6 particles with the Yukawa repulsion exp(−5r)/r in a periodic 3D cell

6 identical classical particles lie in a periodic cell of volume 6, which is a 2 : 2 : 1 box. They and their images interact by v(r) = exp(−5r)/r. Enclose e₀, the least value of the energy per particle e.

Bounds, including those on the frustration, are rounded outwards (lower ones down, upper ones up). Gaps come from the printed bounds.

The edges are 2.289, 2.289, 1.145, and the wave exp(2πik·x) with indices (n₁ n₂ n₃) has k² = q/5.241, where q = n₁² + n₂² + 4n₃². Take Ewald's split v = s + w with s = ∫ exp(−τr²) exp(−6.25/τ) dτ/√(πτ) over τ > π, and let a hat denote the Fourier transform. Then e = b + ½ Σ s(r) + ½ Σ m ŵ(k). The first sum is over a particle's partners and images, averaged over particles, and the second over k ≠ 0, with m = |Σ exp(2πik·x)|²/36. The constant is b = [ŵ(0) − w(0)]/2 = 0.012788. Both sums are nonnegative, and a particle's own images give 0.000699, so e₀ ≥ 0.01348.

A Bravais lattice fits if its reciprocal basis has integer indices with determinant ±6. The best found are:
basis | q | first three r (partners) | ½ Σ s | ½ Σ m ŵ | e, at most
(2 −1 0) (1 1 1) (1 1 −1) | 5, 6, 6 | 1.027 (4), 1.079 (2), 1.145 (2) | 0.00640 | 0.00315 | 0.02234
(1 0 1) (1 −2 0) (2 0 −1) | 5, 5, 8 | 0.935 (2), 1.145 (8), 1.322 (2) | 0.007404 | 0.003422 | 0.02362
(1 0 1) (2 −1 0) (2 2 0) | 5, 5, 8 | 0.874 (2), 1.145 (4), 1.28 (6) | 0.00950 | 0.00376 | 0.02605
(0 2 0) (1 −1 −1) (2 −1 1) | 4, 6, 9 | 0.853 (2), 1.079 (2), 1.145 (2) | 0.011274 | 0.004451 | 0.02852
The best of 304 numerical descents is lower by 0.00022. Its fractional coordinates are about (0 0 0), (0.26 0.26 0.5), (0.33 0.67 0), (0.6 0.93 0.5), (0.67 0.33 0), (0.93 0.6 0.5). A particle's nearest partners average 2 at 1.03, 2 at 1.08, 4 at 1.10 and 2 at 1.14, and its verified energy gives e₀ ≤ 0.02212.

Following Delsarte and Yudin, move a function g(x) = Σ g_k cos(2πk·x)/6 from the first sum to the second. Both stay nonnegative if g lies below s summed over images and g_k ≥ −ŵ(k), and the bound rises by [g₀ − g(0)]/2. Linear programs find g, and Taylor bounds on boxes prove the inequality. Gaps are relative to the 0.00933 between b and the upper bound. Unused waves have g_k = 0, so their ½ Σ m ŵ is dropped, which is listed for the best trial on the same scale. The relaxed (dual) optimum can give an unused wave an impossible m ≤ −0.002, and the first with k² < 5.5 is named.
q up to | waves | lower bound | gap | dropped | violated | seconds
1 | 4 | 0.01472 | 79% | 34% | m(1 1 0) = −0.33 | 0.2
2 | 8 | 0.01758 | 49% | 33% | m(0 0 1) = −0.67 | 0.2
6 | 38 | 0.02073 | 15% | 4.9% | m(3 1 0) = −0.099 | 0.3
12 | 86 | 0.02173 | 4.2% | 0.11% | m(3 0 1) = −0.20 | 0.3
18 | 168 | 0.02184 | 3.0% | under 0.1% | – | 0.4
25 | 276 | 0.02184 | 3.0% | under 0.1% | – | 0.2
So 0.02184 ≤ e₀ ≤ 0.02212.

Some waves of the best certificate, with m averaged over those related by symmetry (uncertified; 0 means zero within the solvers' tolerance):
indices | number | q | k | ŵ | ŵ + g_k | m, relaxed | m, trial
(1 0 0) | 4 | 1 | 0.437 | 0.0290 | 0.0413 | 0 | 0
(1 1 0) | 4 | 2 | 0.618 | 0.0129 | 0.0163 | 0 | 0.0034
(0 0 1) | 2 | 4 | 0.874 | 0.00284 | 0.00280 | 0 | 0
(2 0 0) | 4 | 4 | 0.874 | 0.00284 | 0.00101 | 0 | 0
(1 0 1) | 8 | 5 | 0.977 | 0.00137 | 0 | 0.080 | 0
(2 1 0) | 8 | 5 | 0.977 | 0.00137 | 0 | 0.23 | 0.23
(1 1 1) | 8 | 6 | 1.070 | 0.000672 | 0 | 0.25 | 0.50
(2 0 1) | 8 | 8 | 1.235 | 0.000167 | 0 | 0.41 | 0
(2 2 0) | 4 | 8 | 1.235 | 0.000167 | 0 | 0.56 | 0.49
(2 1 1) | 16 | 9 | 1.310 | 8.41×10⁻⁵ | 0 | 0.19 | 0.27
(3 0 0) | 4 | 9 | 1.310 | 8.41×10⁻⁵ | 0 | 0.52 | 0.62
Over all waves, and from unrounded values, the trial's ½ Σ (ŵ + g_k) m is 45% of the gap, with 40% from (1 1 0), and its pairs' s − g is the rest.

The infinite fcc crystal has e = 0.02063. This cell provably frustrates it, by between 0.0012 and 0.0015 per particle.